Six protons and seven neutrons in the 0f7/2 shell with a hexadecapole force: bounds on the lowest I = 5/2, T = 1/2 level

Six protons and seven neutrons occupy one j = 7/2 orbit, a finite basis of 16 states. In MeV,
H = −n₀ − 0.37 n₁ + 0.33 n₂ + 0.44 n₃ − 0.11 n₄ − 0.45 n₅ + 0.33 n₆ − 0.07 n₇,
where n_J counts the pairs of angular momentum J = 0, …, 7 (isospin 1 for even J, 0 for odd). The pair energies are those of a pure hexadecapole–hexadecapole attraction, rounded. Bound E, the lowest of the two levels with total spin I = 5/2 and isospin T = 1/2.

Bounds are rounded outwards (lower ones down, upper ones up). Gaps and percentages come from the printed numbers.

⟨H⟩ depends only on the mean n_J ≥ 0, so minimizing it under any conditions that every state obeys bounds E from below. There are 13·12/2 = 78 pairs, so E ≥ 78·(−1) = −78. Written as a sum over pairs, T² fixes Y = n₀ + n₂ + n₄ + n₆ at T(T + 1)/2 + 3·13·11/8 = 54. Likewise I² fixes X = 2 n₁ + 6 n₂ + 12 n₃ + 20 n₄ + 30 n₅ + 42 n₆ + 56 n₇ at I(I + 1) + 13·11·j(j + 1) = 35/4 + 9009/4 = 2261. These sum rules give −26.642, at n₀ = 193/6, n₆ = 131/6 and n₇ = 24.

The square of the rank-k multipole operator (k = 2, …, 7) can't be negative. Recoupled into pairs, it is G_k = 13 + 2 Σ R_k(J) n_J ≥ 0, with R_k(J) = −8(−1)^J{7/2 7/2 J; 7/2 7/2 k} (a 6j symbol). The isovector one (k ≥ 1) is G′_k = 39 + 2 (Σ_(J even) − 3 Σ_(J odd)) R_k(J) n_J ≥ 0. The three holes form pairs too. In a channel of w = 2J + 1 (singlet) or 3(2J + 1) (triplet) states, reordering the operators counts h_J = n_J + w(1 − 2·13/16) ≥ 0 of them, so n₀ ≥ 15/8, n₁ ≥ 15/8, n₂ ≥ 75/8, n₃ ≥ 35/8, n₄ ≥ 135/8, n₅ ≥ 55/8, n₆ ≥ 195/8 and n₇ ≥ 75/8. The SO(5) quasi-spin Casimir gives n₀ = [(13 − v)(9 − v)/4 + t(t + 1) − 3/4]/8 at seniority v and reduced isospin t. State counting allows (v, t) = (3, 1/2), so n₀ = 15/8.

Of these 22 inequalities the minimum violates 14. Each step imposes the violated one that raises the bound most. Only the closest runners-up are named, and bounds come from the unrounded minima.
1. G₅ = 13 − (6006 n₀ + 286 n₁ − 3146 n₂ + 78 n₃ + 2678 n₄ − 2178 n₅ + 742 n₆ − 98 n₇)/3003 is −55.9 there. Imposing G₅ ≥ 0 gives E ≥ −10.591, at n₀ ≈ 13.24, n₂ ≈ 4.75, n₅ = 24 and n₆ ≈ 36.01. In its place, n₀ ≤ 15/8 would give −11.123, G₇ (which was −51) would give −11.772 and G′₅ (which was −33) would give −13.161.
2. Imposing n₃ ≥ 35/8 gives E ≥ −4.203, at n₀ ≈ 11.37, n₂ ≈ 4.75, n₃ = 35/8, n₅ = 157/8 and n₆ ≈ 37.89. In its place, G′₅ (which was −44) would give −6.163, n₀ ≤ 15/8 would give −6.840 and G₃ (which was −52) would give −7.242.
3. Imposing n₀ ≤ 15/8 gives E ≥ −1.071, at n₀ = 15/8, n₂ ≈ 2.64, n₃ = 35/8, n₄ ≈ 21.57, n₅ = 157/8 and n₆ ≈ 27.92. In its place, G′₅ (which was −30) would give −1.110.
4. G₂ = 13 + (210 n₀ + 170 n₁ + 98 n₂ + 10 n₃ − 70 n₄ − 110 n₅ − 70 n₆ + 98 n₇)/105 is −33.9 there. Imposing G₂ ≥ 0 gives E ≥ 2.419, at n₀ = 15/8, n₂ ≈ 9.71, n₃ = 35/8, n₄ ≈ 23.50, n₅ ≈ 8.21, n₆ ≈ 18.92 and n₇ ≈ 11.42. In its place, G′₅ (which was −30) would give 2.292.
5. Imposing n₆ ≥ 195/8 gives E ≥ 3.426, at n₀ = 15/8, n₁ ≈ 2.75, n₂ ≈ 8.18, n₃ = 35/8, n₄ ≈ 19.57, n₅ ≈ 7.93, n₆ = 195/8 and n₇ ≈ 8.94. In its place, n₁ ≥ 15/8 would give 3.104.
6. Imposing n₂ ≥ 75/8 gives E ≥ 3.873, at n₀ = 15/8, n₁ ≈ 2.09, n₂ = 75/8, n₃ = 35/8, n₄ = 147/8, n₅ ≈ 8.66, n₆ = 195/8 and n₇ ≈ 8.87. In its place, n₇ ≥ 75/8 would give 3.728.
7. Imposing n₇ ≥ 75/8 gives E ≥ 4.101, at n₀ = 15/8, n₁ = 143/56, n₂ = 75/8, n₃ = 35/8, n₄ = 147/8, n₅ = 431/56, n₆ = 195/8 and n₇ = 75/8.
Now all 22 hold, and G₅ and G₂ are no longer tight. The linear program's multipliers give a certificate, in which no term after the first is negative in this sector. Using Σ n_J = 78,
H = 2297/560 + (587/700) h₃ + (663/700) (15/8 − n₀) + (88/175) h₆ + (2/5) h₂ + (159/350) h₇ + (109/350) (Y − 54) − (1/350) (X − 2261) ≥ 2297/560.
Leaving out one group at a time, the linear program falls to 2.211 without the hole pairs and to 2.873 without seniority, and can spare the G′_k, the even-rank G_k or the odd-rank G_k.

Trial states in this sector bound E from above. One of greatest G₂, with n_J ≈ 1.88, 2.79, 9.76, 4.92, 17.00, 6.92, 25.37, 9.38, gives E ≤ 5.208. The best I = 5/2, T = 1/2 vector in 19 determinants (50 ms), with n_J ≈ 1.88, 2.69, 9.38, 4.43, 18.16, 7.51, 24.59, 9.38, gives E ≤ 4.256. The best vector's excess of 0.155 MeV over 4.101 comes from the certificate's terms (multiplier times value in the unrounded state), led by (88/175)·0.218 for h₆ (71%) and (587/700)·0.0532 for h₃ (29%).

For O of the form a†a†a† (T1) or a†a†a (T2), the three-body terms of O†O + OO† ≥ 0 cancel, which leaves 37 matrix conditions on the n_J, of size ≤ 8. Step 7 satisfies them all, so they gain nothing.
conditions | E ≥ | gap | time
sum rules | −26.642 | 2146% | <1 ms
linear program | 4.101 | 11% | 3 ms
+ T1 | 4.101 | 11% | 30 ms
+ T2 | 4.101 | 11% | 60 ms
Gaps to the upper bound are shares of the 1.44 MeV spread of the pair energies. So 4.101 ≤ E ≤ 4.256 MeV.

Adding ⟨H⟩ ≤ 4.26 and extremizing each n_J encloses its mean in the true lowest state.
J | linear program
0 | 1.87 to 1.88
1 | 2.35 to 2.88
2 | 9.37 to 9.78
3 | 4.37 to 4.57
4 | 17.97 to 18.38
5 | 7.02 to 7.90
6 | 24.37 to 24.69
7 | 9.37 to 9.73